Cutting a C₂₁H₁₅ anion with four hexagons into fragments: lower bounds in the Hubbard model

The neutral parent is C₂₁H₁₅, with the SMILES [CH2]c1ccc2c3ccccc3c3ccccc3c2c1C=C. Its 21 carbons, numbered in that order, have one π orbital each, and the 24 bonds are 1–2–…–21, 2–19, 5–18, 6–11 and 12–17. The Hamiltonian is H = −t Σ hᵢⱼ + U Σ nᵢ↑nᵢ↓, where hᵢⱼ = Σσ (c†ᵢσ cⱼσ + h.c.) hops along a bond. Here t = 1 and U = 12, so energies are in units of t.

We bound E₀, the lowest energy of this finite lattice model with 22 π electrons, using interacting pieces of at most six atoms.

Bounds are rounded outwards (lower ones down, upper ones up, after a tiny safety margin that can shift even round values). Gaps and percentages come from the printed numbers.

From above, the best determinant found, with Sᶻ = 1, gives 6.775 and a matrix-product state of bond dimension 300 gives E₀ ≤ 4.721, with a hopping energy of −11.9. For a lower bound, put xᵢ = nᵢ − 1 and qᵢ = xᵢ²/2. Since Σxᵢ = 1, the on-site terms equal 12Σqᵢ + 6, and any multiple μ(Σxᵢ − 1) can be subtracted. If H is cut into pieces, E₀ is at least the sum of their lowest eigenvalues, each taken over all electron numbers N and spins S (Anderson's bound).

Start with the bonds. Each term is shared equally among those of the 24 pieces that contain it. Here μ = 5.4, which leaves a constant of 11.4. Like pieces share a row.

piece | how many | N, S | energy ≥
−h₁₂ + 12q₁ + 4q₂ − 5.4x₁ − 1.8x₂ | 1 | 3, 1/2 | −0.620
−h₂₃ + 4q₂ + 6q₃ − 1.8x₂ − 2.7x₃ | 7 | 3, 1/2 | −0.752
−h₂,₁₉ + 4(q₂ + q₁₉) − 1.8(x₂ + x₁₉) | 8 | 2, 0 | −0.829
−h₃₄ + 6(q₃ + q₄) − 2.7(x₃ + x₄) | 7 | 3, 1/2 | −0.701
−h₂₀,₂₁ + 6q₂₀ + 12q₂₁ − 2.7x₂₀ − 5.4x₂₁ | 1 | 3, 1/2 | −0.562

So E₀ ≥ 11.4 − 0.620 − 7×0.752 − 8×0.829 − 7×0.701 − 0.562 = −6.585. The pieces' ground states disagree: ⟨q₂⟩ is 0.073 in {2, 19} but 0.299 in {1, 2} (the trial state has 0.047). Moving a little of a term to the piece where it contributes the higher energy raises the sum.

The next table tunes the shares, then adds a free-electron piece that spans the whole graph (its minimum is −Σ|one-electron levels|), and then lets overlapping pieces trade terms Sᵢ·Sⱼ, xᵢxⱼ and longer hops that cancel in the sum. Each entry has its own tuned μ. A piece that lies inside a larger one is dropped. A linking piece is a bond that those rings miss, with its neighbours if that makes at most six.

pieces | how many | atoms in each | equal | tuned | free piece | trades | gap/hopping energy | seconds
bonds | 24 | 2 | −5.69 | −5.66 | −5.03 | −5.03 | 82% | 6.7
stars (an atom and its neighbours) | 19 | 3–4 | 1.10 | 2.30 | 2.30 | 2.33 | 20% | 11
connected triples | 35 | 3 | −0.14 | 0.82 | 0.82 | 0.85 | 33% | 23
hexagons with linking pieces | 6 | 4–6 | 2.40 | 2.88 | 2.88 | 2.93 | 15% | 28
connected sets of four | 61 | 4 | 0.20 | 2.61 | 2.61 | 2.72 | 17% | 310
bonds with all their neighbours | 22 | 4–6 | 1.54 | 3.11 | 3.11 | 3.23 | 13% | 140

For the bonds with all their neighbours, the three steps remove 49%, 0% and 4% of the equal shares' gap.

Here is a whole certificate on the hexagons with linking pieces, with the shares from the column “tuned” rounded. Here μ = 4.3, which leaves a constant of 10.3. A piece's slack is its mean in the trial state less its bound.

piece | copies | N, S | energy ≥ | slack
−h₁₂ − 0.6h₂₃ − 0.4h₂,₁₉ + 12q₁ + 8.2q₂ + 3.4q₃ + 1.5q₁₉ − 4.3x₁ − 3.1x₂ − 1.3x₃ − 0.5x₁₉ | 1 | 4, 1 | −0.577 | 0.123
−0.4h₂₃ − 0.2h₂,₁₉ − (h₃₄ + h₄₅) − 0.3(h₅,₁₈ + h₁₈,₁₉) + 2.4q₂ + 8.6q₃ + 12q₄ + 5.2q₅ + 2q₁₈ + 2.2q₁₉ − 0.8x₂ − 3x₃ − 4.3x₄ − 1.8x₅ − 0.7x₁₈ − 0.9x₁₉ | 1 | 7, 1/2 | −1.011 | 0.270
−0.4h₂,₁₉ − 0.7h₁₈,₁₉ − (h₁₉,₂₀ + h₂₀,₂₁) + 1.4q₂ + 3.4q₁₈ + 8.3q₁₉ + 12(q₂₀ + q₂₁) − 0.4x₂ − 1.2x₁₈ − 2.9x₁₉ − 4.3(x₂₀ + x₂₁) | 1 | 5, 1/2 | −0.897 | 0.164
−(h₅₆ + h₁₁,₁₂ + h₁₇,₁₈) − 0.7h₅,₁₈ − 0.6(h₆,₁₁ + h₁₂,₁₇) + 6.8q₅ + 6.6(q₆ + q₁₁ + q₁₇ + q₁₈) + 6.5q₁₂ − 2.5x₅ − 2.2(x₆ + x₁₇) − 2.3(x₁₁ + x₁₂) − 2.4x₁₈ | 1 | 6, 0 | −1.896 | 0.791
−(h₆₇ + h₇₈ + h₈₉ + h₉,₁₀ + h₁₀,₁₁) − 0.4h₆,₁₁ + 5.4(q₆ + q₁₁) + 12(q₇ + q₈ + q₉ + q₁₀) − 2.1x₆ − 4.3(x₇ + x₈ + x₉ + x₁₀) − 2x₁₁ | 1 | 7, 1/2 | −1.546 | 0.287
−(h₁₂,₁₃ + h₁₃,₁₄ + h₁₄,₁₅ + h₁₅,₁₆ + h₁₆,₁₇) − 0.4h₁₂,₁₇ + 5.5q₁₂ + 12(q₁₃ + q₁₄ + q₁₅ + q₁₆) + 5.4q₁₇ − 2x₁₂ − 4.3(x₁₃ + x₁₄ + x₁₅ + x₁₆) − 2.1x₁₇ | 1 | 7, 1/2 | −1.534 | 0.247

So E₀ ≥ 10.3 − 0.577 − 1.011 − 0.897 − 1.896 − 1.546 − 1.534 = 2.839. The slacks add up to 1.882, which is this certificate's gap, and 42% of that lies in the piece on {5, 6, 11, 12, 17, 18}. The best entry in the table of all the cuts gives 3.23 ≤ E₀ ≤ 4.721.